# Ruling out fractional charges with products of consecutive integers: 5 electrons in 5 orbitals of CuCH₃⁺ with its Cu–C bond stretched to 2.35 Å

CuCH₃⁺, with its Cu–C bond stretched from 1.84 to 2.35 Å. Bond lengths in Å: C–H3 1.10. We keep 5 electrons in 5 atom-centred combinations of ROHF/def2-SVP orbitals of the doublet, and freeze the other 32. They are 1 = sp(C→H3), 2 = s(H3), 3 = d(Cu), 4 = sp(C), 5 = s(Cu). Only h_pp and the Coulomb integrals (pp|qq) are kept, with the mean field of the other repulsion integrals included in h.

H = Σ h_pq E_pq + ½ Σ (pq|rs) (E_pq E_rs − δ_qr E_ps), where E_pq = a†_p↑ a_q↑ + a†_p↓ a_q↓. It is defined by these rounded integrals, in units of 5 millihartree, with h_pq = h_qp and (pq|rs) = (qp|rs) = (rs|pq). Any others are zero.
h11 = −435, h22 = −347, h33 = −494, h44 = −422, h55 = −310
(11|11) = 159, (11|22) = 99, (11|33) = 44, (11|44) = 112, (11|55) = 41, (22|22) = 161, (22|33) = 35, (22|44) = 69, (22|55) = 34, (33|33) = 204, (33|44) = 55, (33|55) = 77, (44|44) = 115, (44|55) = 46, (55|55) = 59

Proved bounds with decimals are rounded down, and the gaps between bounds come from the printed numbers. Means, estimates and other approximate numbers below are rounded one at a time, so a list of them can miss its exact total in the last digit, and one that shows as zero may just be small. The bounds and gains that are used to compare choices come from unrounded coefficients, so a proof with rounded ones can differ from them. Choices that are combined are tuned again together, so their gains do not simply add.

With no hopping, H depends only on the occupations n_p, which are 0, 1 or 2 and add up to 5:
H = Σ h_pp n_p + ½ Σ (pp|pp) n_p (n_p − 1) + Σ_{p<q} (pp|qq) n_p n_q.
Its lowest value E belongs to the best way of assigning whole electrons to the atoms' orbitals. Finding that is hard in general, and a lower bound that is to stay tight as a real molecule's bonds are pulled apart has to solve a problem of this type. The aim is to prove which assignment is best without listing them all.

## Letting the occupations be any real numbers

Eliminate n5 with the total, and complete the square in each of the others. The weights are all positive, and the constant that is left gives E ≥ −1448.70. All the squares vanish when every orbital has the same potential, as in electronegativity equalization, which happens at
n ≈ (0.85, 0.70, 1.87, 1.43, 0.16).

## A good assignment

Rounding these so as to keep their total gives the occupations 11210, with the energy −1440. Now try moving one electron at a time.
From 11210, the best moves change the energy by 8 for 1 → 4, 33 for 2 → 1, 24 for 2 → 4 and 40 for 2 → 5. None of them lowers it, so E ≤ −1440.

## Using that they are integers

Any sum q of occupations, with signs, is an integer, so (q − k)(q − k − 1) ≥ 0 for every integer k. Products of any two of the n_p and 2 − n_p are nonnegative too. We may subtract positive multiples of these from H, so long as its quadratic part stays positive, and complete the squares again. A product can help only if it is negative where the bound is now reached. And if the proof is to be exact, the product must be zero for the best assignment.

So in each round we use the unrounded occupations to evaluate (q − k)(q − k − 1) for every short sum q, with the k that makes it lowest, and every product of two of the n_p and 2 − n_p. Each table below has up to ten of the negative ones, picked to favour those that are short, strongly negative, and zero for our assignment. Rounding their tuned multiples can make the quadratic part negative, so we try five choices of safety margin and number of decimals, and keep the first whose bound rounds up to the highest integer.

## Round 1

With sums of up to three occupations, there are 110 products to choose from.

| product | its value there | gain, if it alone is added (computed) |
| --- | --- | --- |
| (n3 − 1)(n3 − 2) | −0.11 | 0.9 |
| (n4 − 1)(n4 − 2) | −0.25 | 2.8 |
| n1 (n1 − 1) | −0.13 | 0.5 |
| n2 (n2 − 1) | −0.21 | 4.6 |
| n5 (n5 − 1) | −0.13 | 0.5 |
| (n1 + n2 − 1)(n1 + n2 − 2) | −0.25 | 4.9 |
| (n2 + n3 − 2)(n2 + n3 − 3) | −0.25 | 4.5 |
| (n2 − n5)(n2 − n5 − 1) | −0.25 | 2.3 |
| (n3 − n4)(n3 − n4 − 1) | −0.25 | 2.3 |
| (n4 + n5 − 1)(n4 + n5 − 2) | −0.24 | 2.6 |

Each of these is zero for 11210.

Tuning all the multiples together, and leaving out those that add little, subtract
10(n3 − 1)(n3 − 2) + 9(n4 − 1)(n4 − 2) + 28 n2 (n2 − 1) + 8(n1 + n2 − 1)(n1 + n2 − 2)
Completing the squares exactly then gives E ≥ −1440.01.

## Result

Every assignment has an integer energy, so the bound can be rounded up. That proves that E = −1440 exactly for this Hamiltonian, and that no assignment is better than 11210. Letting the occupations be any real numbers made the first bound too low by about 44 millihartree.

# The same method for 5 electrons in 6 orbitals of the radical cation of allyl alcohol with its H5–C1–C2–C3 dihedral at 180°

C₃H₆O⁺, the radical cation of allyl alcohol (SMILES C=CCO, with its heavy atoms numbered from the left), with its H5–C1–C2–C3 dihedral at 180°. Bond lengths in Å: C1–C2 1.35; C1–H6 1.08. We keep 5 electrons in 6 atom-centred combinations of ROHF/6-31G orbitals of the doublet, and freeze the other 26. They are 1 = sp(C1→C2), 2 = sp(C2→C1), 3 = sp(C1→H6), 4 = s(H6), 5 = p(C1), 6 = p(C2). Only h_pp and the Coulomb integrals (pp|qq) are kept, with the mean field of the other repulsion integrals included in h.

H = Σ h_pq E_pq + ½ Σ (pq|rs) (E_pq E_rs − δ_qr E_ps), where E_pq = a†_p↑ a_q↑ + a†_p↓ a_q↓. It is defined by these rounded integrals, in units of 5 millihartree, with h_pq = h_qp and (pq|rs) = (qp|rs) = (rs|pq). Any others are zero.
h11 = −579, h22 = −498, h33 = −571, h44 = −409, h55 = −523, h66 = −410
(11|11) = 167, (11|22) = 109, (11|33) = 131, (11|44) = 74, (11|55) = 122, (11|66) = 77, (22|22) = 170, (22|33) = 80, (22|44) = 53, (22|55) = 80, (22|66) = 121, (33|33) = 163, (33|44) = 101, (33|55) = 121, (33|66) = 61, (44|44) = 166, (44|55) = 75, (44|66) = 44, (55|55) = 119, (55|66) = 63, (66|66) = 114

With no hopping, H depends only on the occupations n_p, which are 0, 1 or 2 and add up to 5:
H = Σ h_pp n_p + ½ Σ (pp|pp) n_p (n_p − 1) + Σ_{p<q} (pp|qq) n_p n_q.
Its lowest value E belongs to the best way of assigning whole electrons to the atoms' orbitals.

## Letting the occupations be any real numbers

Eliminate n6 with the total, and complete the square in each of the others. The weights are all positive, and the constant that is left gives E ≥ −1652.31. All the squares vanish when every orbital has the same potential, as in electronegativity equalization, which happens at
n ≈ (0.71, 0.88, 1.14, 0.56, 1.13, 0.58).

## A good assignment

Rounding these so as to keep their total gives the occupations 111011, with the energy −1616. Now try moving one electron at a time.
From 111011, the best moves change the energy by −6 for 1 → 3, 0 for 1 → 5, −7 for 2 → 4 and −18 for 6 → 4. Take 6 → 4.
From 111110, the best moves change the energy by 15 for 1 → 5, 11 for 2 → 6, 11 for 3 → 5 and 18 for 4 → 6. None of them lowers it, so E ≤ −1634.

## Round 1

With sums of up to four occupations, there are 302 products to choose from.

| product | its value there | gain, if it alone is added (computed) |
| --- | --- | --- |
| (n3 − 1)(n3 − 2) | −0.12 | 0.3 |
| (n5 − 1)(n5 − 2) | −0.11 | 0.2 |
| n1 (n1 − 1) | −0.20 | 1.3 |
| n4 (n4 − 1) | −0.25 | 10.7 |
| n6 (n6 − 1) | −0.24 | 2.8 |
| (n1 + n2 − 1)(n1 + n2 − 2) | −0.24 | 2.2 |
| (n2 + n4 − 1)(n2 + n4 − 2) | −0.25 | 2.5 |
| (n2 + n6 − 1)(n2 + n6 − 2) | −0.25 | 9.6 |
| (n4 + n5 − 1)(n4 + n5 − 2) | −0.21 | 0.9 |
| (n5 − n6)(n5 − n6 − 1) | −0.25 | 0.9 |

Each of these is zero for 111110.

Tuning all the multiples together, and leaving out those that add little, subtract
5(n5 − 1)(n5 − 2) + 29 n4 (n4 − 1) + 8(n2 + n4 − 1)(n2 + n4 − 2) + 38(n2 + n6 − 1)(n2 + n6 − 2)
Completing the squares exactly then gives E ≥ −1634.35.

## Result

Every assignment has an integer energy, so the bound can be rounded up. That proves that E = −1634 exactly for this Hamiltonian, and that no assignment is better than 111110. Letting the occupations be any real numbers made the first bound too low by about 92 millihartree.

# The same method for H₅⁻ as a flat ring with equal angles and spacing 0.85 Å

H₅⁻, as a flat ring with equal angles and spacing 0.85 Å. We keep all 6 electrons, in 5 atom-centred combinations of RHF/cc-pVDZ orbitals. They are 1 = s(H1), 2 = s(H2), 3 = s(H3), 4 = s(H4), 5 = s(H5). Only h_pp and the Coulomb integrals (pp|qq) are kept, with the mean field of the other repulsion integrals included in h.

H = Σ h_pq E_pq + ½ Σ (pq|rs) (E_pq E_rs − δ_qr E_ps), where E_pq = a†_p↑ a_q↑ + a†_p↓ a_q↓. It is defined by these rounded integrals, in millihartree, with h_pq = h_qp and (pq|rs) = (qp|rs) = (rs|pq). Any others are zero.
h11 = −2025, h22 = −2025, h33 = −2025, h44 = −2025, h55 = −2025
(11|11) = 792, (11|22) = 463, (11|33) = 319, (11|44) = 319, (11|55) = 463, (22|22) = 792, (22|33) = 464, (22|44) = 319, (22|55) = 319, (33|33) = 792, (33|44) = 464, (33|55) = 319, (44|44) = 792, (44|55) = 464, (55|55) = 792

With no hopping, H depends only on the occupations n_p, which are 0, 1 or 2 and add up to 6:
H = Σ h_pp n_p + ½ Σ (pp|pp) n_p (n_p − 1) + Σ_{p<q} (pp|qq) n_p n_q.
Its lowest value E belongs to the best way of assigning whole electrons to the atoms' orbitals.

## Letting the occupations be any real numbers

Eliminate n5 with the total, and complete the square in each of the others. The weights are all positive, and the constant that is left gives E ≥ −6040.1. All the squares vanish when every orbital has the same potential, as in electronegativity equalization, which happens at
n ≈ (1.20, 1.20, 1.20, 1.20, 1.20).

## A good assignment

Rounding these so as to keep their total gives the occupations 21111, with the energy −5881. Now try moving one electron at a time.
From 21111, the best moves change the energy by 1 for 1 → 2, 2 for 1 → 3, 2 for 1 → 4 and 1 for 1 → 5. None of them lowers it, so E ≤ −5881.

## Round 1

With sums of up to three occupations, there are 110 products to choose from.

| product | its value there | gain, if it alone is added (computed) |
| --- | --- | --- |
| (n1 − 1)(n1 − 2) | −0.16 | 9 |
| (n2 − 1)(n2 − 2) | −0.16 | 8 |
| (n3 − 1)(n3 − 2) | −0.16 | 8 |
| (n4 − 1)(n4 − 2) | −0.16 | 8 |
| (n5 − 1)(n5 − 2) | −0.16 | 8 |
| (n1 + n2 − 2)(n1 + n2 − 3) | −0.24 | 32 |
| (n1 + n3 − 2)(n1 + n3 − 3) | −0.24 | 17 |
| (n1 + n4 − 2)(n1 + n4 − 3) | −0.24 | 17 |
| (n1 + n5 − 2)(n1 + n5 − 3) | −0.24 | 32 |
| (n2 + n5 − 2)(n2 + n5 − 3) | −0.24 | 17 |

Each of these is zero for 21111.

Tuning all the multiples together, and leaving out those that add little, subtract
83(n3 − 1)(n3 − 2) + 90(n4 − 1)(n4 − 2) + 17(n5 − 1)(n5 − 2) + 165(n1 + n2 − 2)(n1 + n2 − 3) + 149(n1 + n5 − 2)(n1 + n5 − 3) + 71(n2 + n5 − 2)(n2 + n5 − 3)
Completing the squares exactly then gives E ≥ −5917.9.

## Round 2

With the best multiples the quadratic part becomes flat in some directions, so the bound is now reached on a whole line or plane, and what matters is a product's mean over a distribution there. The distribution that the products so far can't rule out has means and variances of about
(1.11, 1.28, 1.18, 1.23, 1.19) and (0.03, 0.11, 0.15, 0.18, 0.16).

| product | its mean there | gain, if it alone is added (computed) |
| --- | --- | --- |
| (n1 − 1)(n1 − 2) | −0.07 | 1 |
| (n2 − 1)(n2 − 2) | −0.10 | 1 |
| (n1 + n3 − 2)(n1 + n3 − 3) | −0.16 | 2 |
| (n1 + n4 − 2)(n1 + n4 − 3) | −0.08 | 1 |
| (n2 + n3 − 2)(n2 + n3 − 3) | −0.24 | 20 |
| (n4 + n5 − 2)(n4 + n5 − 3) | −0.23 | 17 |
| (n1 + n2 + n3 − 3)(n1 + n2 + n3 − 4) | −0.23 | 17 |
| (n1 + n4 + n5 − 3)(n1 + n4 + n5 − 4) | −0.24 | 20 |
| (n2 + n4 + n5 − 3)(n2 + n4 + n5 − 4) | −0.16 | 2 |
| (n3 − n4 − n5 + 2)(n3 − n4 − n5 + 1) | −0.11 | 0 |

Each of these is zero for 21111.

Tuning all the multiples together, and leaving out those that add little, subtract in all
84.6(n3 − 1)(n3 − 2) + 84.6(n4 − 1)(n4 − 2) + 11.1(n5 − 1)(n5 − 2) + 147.9(n1 + n2 − 2)(n1 + n2 − 3) + 147.9(n1 + n5 − 2)(n1 + n5 − 3) + 78.4(n2 + n5 − 2)(n2 + n5 − 3) + 15.1(n1 − 1)(n1 − 2) + 11.1(n2 − 1)(n2 − 2) + 75.4(n1 + n2 + n3 − 3)(n1 + n2 + n3 − 4) + 75.3(n1 + n4 + n5 − 3)(n1 + n4 + n5 − 4)
Completing the squares exactly then gives E ≥ −5881.1.

## Result

Every assignment has an integer energy, so the bound can be rounded up. That proves that E = −5881 exactly for this Hamiltonian, and that no assignment is better than 21111. Letting the occupations be any real numbers made the first bound too low by about 159 millihartree.

# The same method for H₅⁻ as a flat ring with equal angles and spacing 1.30 Å

H₅⁻, as a flat ring with equal angles and spacing 1.30 Å. We keep all 6 electrons, in 5 atom-centred combinations of RHF/cc-pVDZ orbitals. They are 1 = s(H1), 2 = s(H2), 3 = s(H3), 4 = s(H4), 5 = s(H5). Only h_pp and the Coulomb integrals (pp|qq) are kept, with the mean field of the other repulsion integrals included in h.

H = Σ h_pq E_pq + ½ Σ (pq|rs) (E_pq E_rs − δ_qr E_ps), where E_pq = a†_p↑ a_q↑ + a†_p↓ a_q↓. It is defined by these rounded integrals, in millihartree, with h_pq = h_qp and (pq|rs) = (qp|rs) = (rs|pq). Any others are zero.
h11 = −1692, h22 = −1692, h33 = −1692, h44 = −1692, h55 = −1692
(11|11) = 694, (11|22) = 358, (11|33) = 233, (11|44) = 233, (11|55) = 358, (22|22) = 694, (22|33) = 358, (22|44) = 233, (22|55) = 233, (33|33) = 694, (33|44) = 358, (33|55) = 233, (44|44) = 694, (44|55) = 358, (55|55) = 694

With no hopping, H depends only on the occupations n_p, which are 0, 1 or 2 and add up to 6:
H = Σ h_pp n_p + ½ Σ (pp|pp) n_p (n_p − 1) + Σ_{p<q} (pp|qq) n_p n_q.
Its lowest value E belongs to the best way of assigning whole electrons to the atoms' orbitals.

## Letting the occupations be any real numbers

Eliminate n5 with the total, and complete the square in each of the others. The weights are all positive, and the constant that is left gives E ≥ −5480.4. All the squares vanish when every orbital has the same potential, as in electronegativity equalization, which happens at
n ≈ (1.20, 1.20, 1.20, 1.20, 1.20).

## A good assignment

Rounding these so as to keep their total gives the occupations 21111, with the energy −5321. Now try moving one electron at a time.
From 21111, the best moves change the energy by 0 for 1 → 2, 0 for 1 → 3, 0 for 1 → 4 and 0 for 1 → 5. None of them lowers it, so E ≤ −5321.

## Round 1

With sums of up to three occupations, there are 110 products to choose from.

| product | its value there | gain, if it alone is added (computed) |
| --- | --- | --- |
| (n1 − 1)(n1 − 2) | −0.16 | 9 |
| (n2 − 1)(n2 − 2) | −0.16 | 9 |
| (n3 − 1)(n3 − 2) | −0.16 | 9 |
| (n4 − 1)(n4 − 2) | −0.16 | 9 |
| (n5 − 1)(n5 − 2) | −0.16 | 9 |
| (n1 + n2 − 2)(n1 + n2 − 3) | −0.24 | 32 |
| (n1 + n3 − 2)(n1 + n3 − 3) | −0.24 | 18 |
| (n1 + n4 − 2)(n1 + n4 − 3) | −0.24 | 18 |
| (n1 + n5 − 2)(n1 + n5 − 3) | −0.24 | 32 |
| (n2 + n3 − 2)(n2 + n3 − 3) | −0.24 | 32 |

Each of these is zero for 21111.

Tuning all the multiples together, and leaving out those that add little, subtract
42.8(n3 − 1)(n3 − 2) + 105.2(n4 − 1)(n4 − 2) + 62.4(n5 − 1)(n5 − 2) + 168(n1 + n2 − 2)(n1 + n2 − 3) + 62.4(n1 + n3 − 2)(n1 + n3 − 3) + 105.3(n1 + n5 − 2)(n1 + n5 − 3) + 125(n2 + n3 − 2)(n2 + n3 − 3)
Completing the squares exactly then gives E ≥ −5336.9.

## Round 2

With the best multiples the quadratic part becomes flat in some directions, so the bound is now reached on a whole line or plane, and what matters is a product's mean over a distribution there. The distribution that the products so far can't rule out has means and variances of about
(1.00, 1.25, 1.25, 1.25, 1.25) and (0.00, 0.19, 0.19, 0.19, 0.19).

| product | its mean there | for 21111 | gain, if it alone is added (computed) |
| --- | --- | --- | --- |
| (n2 + n5 − 2)(n2 + n5 − 3) | −0.25 | 0 | 11 |
| (n3 + n4 − 2)(n3 + n4 − 3) | −0.25 | 0 | 7 |
| (n1 + n2 + n5 − 3)(n1 + n2 + n5 − 4) | −0.25 | 0 | 7 |
| (n1 + n3 + n4 − 3)(n1 + n3 + n4 − 4) | −0.25 | 0 | 11 |
| (n1 − n2 − n5 + 2)(n1 − n2 − n5 + 1) | −0.25 | 2 | 2 |
| (n1 − n3 − n4 + 2)(n1 − n3 − n4 + 1) | −0.25 | 2 | 1 |

Tuning all the multiples together, and leaving out those that add little, subtract in all
42.9(n3 − 1)(n3 − 2) + 105.4(n4 − 1)(n4 − 2) + 62.5(n5 − 1)(n5 − 2) + 167.9(n1 + n2 − 2)(n1 + n2 − 3) + 62.5(n1 + n3 − 2)(n1 + n3 − 3) + 105.4(n1 + n5 − 2)(n1 + n5 − 3) + 125(n2 + n3 − 2)(n2 + n3 − 3) + 19.6(n1 + n2 + n5 − 3)(n1 + n2 + n5 − 4) + 42.9(n1 + n3 + n4 − 3)(n1 + n3 + n4 − 4)
Completing the squares exactly then gives E ≥ −5321.1.

## Result

Every assignment has an integer energy, so the bound can be rounded up. That proves that E = −5321 exactly for this Hamiltonian, and that no assignment is better than 21111. Letting the occupations be any real numbers made the first bound too low by about 159 millihartree.

# The same method for H₅⁻ as a flat ring with equal angles and spacing 2.35 Å

H₅⁻, as a flat ring with equal angles and spacing 2.35 Å. We keep all 6 electrons, in 5 atom-centred combinations of RHF/cc-pVDZ orbitals. They are 1 = s(H1), 2 = s(H2), 3 = s(H3), 4 = s(H4), 5 = s(H5). Only h_pp and the Coulomb integrals (pp|qq) are kept, with the mean field of the other repulsion integrals included in h.

H = Σ h_pq E_pq + ½ Σ (pq|rs) (E_pq E_rs − δ_qr E_ps), where E_pq = a†_p↑ a_q↑ + a†_p↓ a_q↓. It is defined by these rounded integrals, in millihartree, with h_pq = h_qp and (pq|rs) = (qp|rs) = (rs|pq). Any others are zero.
h11 = −1240, h22 = −1240, h33 = −1240, h44 = −1240, h55 = −1240
(11|11) = 592, (11|22) = 227, (11|33) = 141, (11|44) = 141, (11|55) = 227, (22|22) = 592, (22|33) = 227, (22|44) = 141, (22|55) = 141, (33|33) = 592, (33|44) = 227, (33|55) = 141, (44|44) = 592, (44|55) = 227, (55|55) = 592

With no hopping, H depends only on the occupations n_p, which are 0, 1 or 2 and add up to 6:
H = Σ h_pp n_p + ½ Σ (pp|pp) n_p (n_p − 1) + Σ_{p<q} (pp|qq) n_p n_q.
Its lowest value E belongs to the best way of assigning whole electrons to the atoms' orbitals.

## Letting the occupations be any real numbers

Eliminate n5 with the total, and complete the square in each of the others. The weights are all positive, and the constant that is left gives E ≥ −4435.2. All the squares vanish when every orbital has the same potential, as in electronegativity equalization, which happens at
n ≈ (1.20, 1.20, 1.20, 1.20, 1.20).

## A good assignment

Rounding these so as to keep their total gives the occupations 21111, with the energy −4272. Now try moving one electron at a time.
From 21111, the best moves change the energy by 0 for 1 → 2, 0 for 1 → 3, 0 for 1 → 4 and 0 for 1 → 5. None of them lowers it, so E ≤ −4272.

## Round 1

With sums of up to three occupations, there are 110 products to choose from.

| product | its value there | gain, if it alone is added (computed) |
| --- | --- | --- |
| (n1 − 1)(n1 − 2) | −0.16 | 10 |
| (n2 − 1)(n2 − 2) | −0.16 | 10 |
| (n3 − 1)(n3 − 2) | −0.16 | 10 |
| (n4 − 1)(n4 − 2) | −0.16 | 10 |
| (n5 − 1)(n5 − 2) | −0.16 | 10 |
| (n1 + n2 − 2)(n1 + n2 − 3) | −0.24 | 31 |
| (n1 + n3 − 2)(n1 + n3 − 3) | −0.24 | 22 |
| (n1 + n4 − 2)(n1 + n4 − 3) | −0.24 | 22 |
| (n1 + n5 − 2)(n1 + n5 − 3) | −0.24 | 31 |
| (n2 + n3 − 2)(n2 + n3 − 3) | −0.24 | 31 |

Each of these is zero for 21111.

Tuning all the multiples together, and leaving out those that add little, subtract
53(n1 − 1)(n1 − 2) + 53(n2 − 1)(n2 − 2) + 96(n3 − 1)(n3 − 2) + 139(n4 − 1)(n4 − 2) + 96(n5 − 1)(n5 − 2) + 129(n1 + n2 − 2)(n1 + n2 − 3) + 43(n1 + n3 − 2)(n1 + n3 − 3) + 86(n1 + n5 − 2)(n1 + n5 − 3) + 86(n2 + n3 − 2)(n2 + n3 − 3)
Completing the squares exactly then gives E ≥ −4283.2.

## Round 2

With the best multiples the quadratic part becomes flat in some directions, so the bound is now reached on a whole line or plane, and what matters is a product's mean over a distribution there. The distribution that the products so far can't rule out has means and variances of about
(1.00, 1.25, 1.25, 1.25, 1.25) and (0.00, 0.19, 0.19, 0.19, 0.19).

| product | its mean there | for 21111 | gain, if it alone is added (computed) |
| --- | --- | --- | --- |
| (n2 + n5 − 2)(n2 + n5 − 3) | −0.25 | 0 | 11 |
| (n3 + n4 − 2)(n3 + n4 − 3) | −0.25 | 0 | 11 |
| (n1 + n2 + n5 − 3)(n1 + n2 + n5 − 4) | −0.25 | 0 | 11 |
| (n1 + n3 + n4 − 3)(n1 + n3 + n4 − 4) | −0.25 | 0 | 11 |
| (n1 − n2 − n5 + 2)(n1 − n2 − n5 + 1) | −0.25 | 2 | 1 |
| (n1 − n3 − n4 + 2)(n1 − n3 − n4 + 1) | −0.25 | 2 | 1 |

Tuning all the multiples together, and leaving out those that add little, subtract in all
53(n1 − 1)(n1 − 2) + 53(n2 − 1)(n2 − 2) + 96(n3 − 1)(n3 − 2) + 139(n4 − 1)(n4 − 2) + 96(n5 − 1)(n5 − 2) + 129(n1 + n2 − 2)(n1 + n2 − 3) + 43(n1 + n3 − 2)(n1 + n3 − 3) + 86(n1 + n5 − 2)(n1 + n5 − 3) + 86(n2 + n3 − 2)(n2 + n3 − 3) + 43(n1 + n3 + n4 − 3)(n1 + n3 + n4 − 4)
Completing the squares exactly then gives E ≥ −4272.4.

## Result

Every assignment has an integer energy, so the bound can be rounded up. That proves that E = −4272 exactly for this Hamiltonian, and that no assignment is better than 21111. Letting the occupations be any real numbers made the first bound too low by about 163 millihartree.